Pairing of 26 active spin-½ fermions in momentum shells of a periodic square: quasi-spin bounds

Above four frozen levels, the model keeps three levels at ε = 0, 3, 4 (in model units), with room for Ω = 8, 4, 4 time-reversed pairs. All 26 spin-½ fermions are paired (seniority 0). With p_j pairs in level j, and S₊ = Σ S_j₊ creating a pair in any state,
H = 6 p₂ + 8 p₃ − G S₊S₋, G = 0.25.
Bound the lowest energy E in this sector.

Bounds are rounded outwards (lower ones down, upper ones up), and the terms that go into them to the safe side. Gaps come from the printed numbers, unless stated otherwise.

The levels are quasi-spins 4, 2, 2, with S_j₊S_j₋ = p_j(Ω_j − p_j + 1). The Fermi sea p = (8, 4, 1) gives E ≤ 32 − 0.25·(8·1 + 4·1 + 1·4) = 28. The total quasi-spin is ≤ 8, so its Casimir gives S₊S₋ ≤ 13·4 = 52 and E ≥ 32 − 0.25·52 = 19. The state φ that attains 52 fills each level to 13/16, and has energy (13/16)·56 − 13 ≤ 32.500.

Schur complement. The state φ draws 13 of 16 places without replacement, so its energy variance is (13·3/15)·[400/16 − (56/16)²] ≤ 33.15. Orthogonal to φ the quasi-spin is ≤ 7, so S₊S₋ ≤ 12·3 and H ≥ 32 − 0.25·36 = 23. The lower root of (32.5 − E)(23 − E) = 33.15 gives E ≥ 20.285.

Two-level pieces. Write H as a sum of two pieces, each with one step of the spectrum and a share of G, so that E is at least the sum of their minima. With q pairs above level k, a piece is tridiagonal in q, for two quasi-spins that Perron–Frobenius makes maximal.
k | piece | quasi-spins | q | lowest ≥
1 | 6 q − 0.1475 S₊S₋ | 4, 4 | 5 to 8 | 25.3112
2 | 2 q − 0.1025 S₊S₋ | 6, 2 | 1 to 4 | −0.4155
Piece 1 has diagonal (25.87, 31.28, 37.28, 43.87) and off-diagonal −0.1475·(12, 14, 12). Shifted by −25.3112, its pivots are 0.559, 0.362, 0.200, 2.9 > 0.
Piece 2 has diagonal (0.36, 1.13, 2.31, 3.9) and off-diagonal −0.1025·(√72, √132, √120). Shifted by 0.4155, its pivots are 0.776, 0.570, 0.293, 0.0089 > 0.
Summing both, E ≥ 24.895.

Cauchy–Schwarz. Here the hole ordering S₊S₋ = S₋S₊ + 10 does better. With weights w = 0.222, 0.33, 0.448 of sum 1, S₋S₊ ≤ Σ S_j₋S_j₊/w_j, so H ≥ Σ f_j(p_j) − 2.5 with convex f_j:
f₁ = −(0.25/0.222)(p + 1)(8 − p), increments −6.757, −4.505, −2.252, 0, 2.252, 4.505, 6.757, 9.009
f₂ = 6 p − (0.25/0.33)(p + 1)(4 − p), increments 4.485, 6.000, 7.515, 9.030
f₃ = 8 p − (0.25/0.448)(p + 1)(4 − p), increments 6.884, 8.000, 9.116, 10.232
The 13 smallest increments end at 9.009 (next: 9.030) and give p = (8, 3, 2), so E ≥ 0 + 14.9696 + 12.6517 − 2.5 ≥ 25.121.

Barta. No off-diagonal element of H is positive, so E is at least the least local energy Hψ/ψ of any ψ > 0. With the amplitude Π x_j^p_j on each placement of the 13 pairs, Hψ/ψ = Σ 2ε_j p_j − G[13 + (Σ p_j/x_j)(Σ (Ω_j − p_j) x_j)]. For x = 1, 0.391, 0.189, the five lowest of the 10 fillings p and the highest are
(8, 4, 1): 32 − 0.25·(13 + 23.5212·0.567) ≥ 25.415
(8, 1, 4): 38 − 0.25·(13 + 31.7216·1.173) ≥ 25.447
(5, 4, 4): 56 − 0.25·(13 + 36.3943·3) ≥ 25.454
(8, 3, 2): 34 − 0.25·(13 + 26.2547·0.769) ≥ 25.702
(8, 2, 3): 36 − 0.25·(13 + 28.9882·0.971) ≥ 25.713
(6, 4, 3): 48 − 0.25·(13 + 32.1032·2.189) ≥ 27.181
So E ≥ 25.415.

The projected BCS state (S₁₊ + 0.34 S₂₊ + 0.15 S₃₊)¹³|0⟩/13! has a squared norm of about 4.56×10⁻⁵, the t¹³ coefficient of (1 + t)⁸ (1 + 0.1156 t)⁴ (1 + 0.0225 t)⁴. It has ⟨p⟩ ≈ 7.84, 3.36, 1.80 and, from unrounded values, Σ 2ε_j⟨p_j⟩ ≤ 34.55409 and ⟨S₊S₋⟩ ≥ 34.82229, so E ≤ 34.55409 − 0.25·34.82229 ≤ 25.8486. Barta's least and greatest local energies Hψ/ψ for a converged ψ > 0 (10 components, 10 ms) give 25.8400 ≤ E ≤ 25.8401, with ⟨p⟩ ≈ 7.84, 3.34, 1.82. That upper bound is a gain of 2.1599 on the sea, of which this projected state misses 0.39%.

The column G = 0.25 gives the gap from each lower bound above to 25.8401, as a share of that gain. The other two use their own gains, and retuned, unrounded bounds.
method | G = 0.0625 | G = 0.25 | G = 1 | time
Casimir | 2521% | 317% | 47% | <1 ms
Schur | 3974% | 257% | 10% | <1 ms
two-level pieces | 154% | 44% | 1.6% | 7 ms
Cauchy–Schwarz | 0.81% | 33% | 25% | 30 ms
Barta | 78% | 20% | 1.2% | 20 ms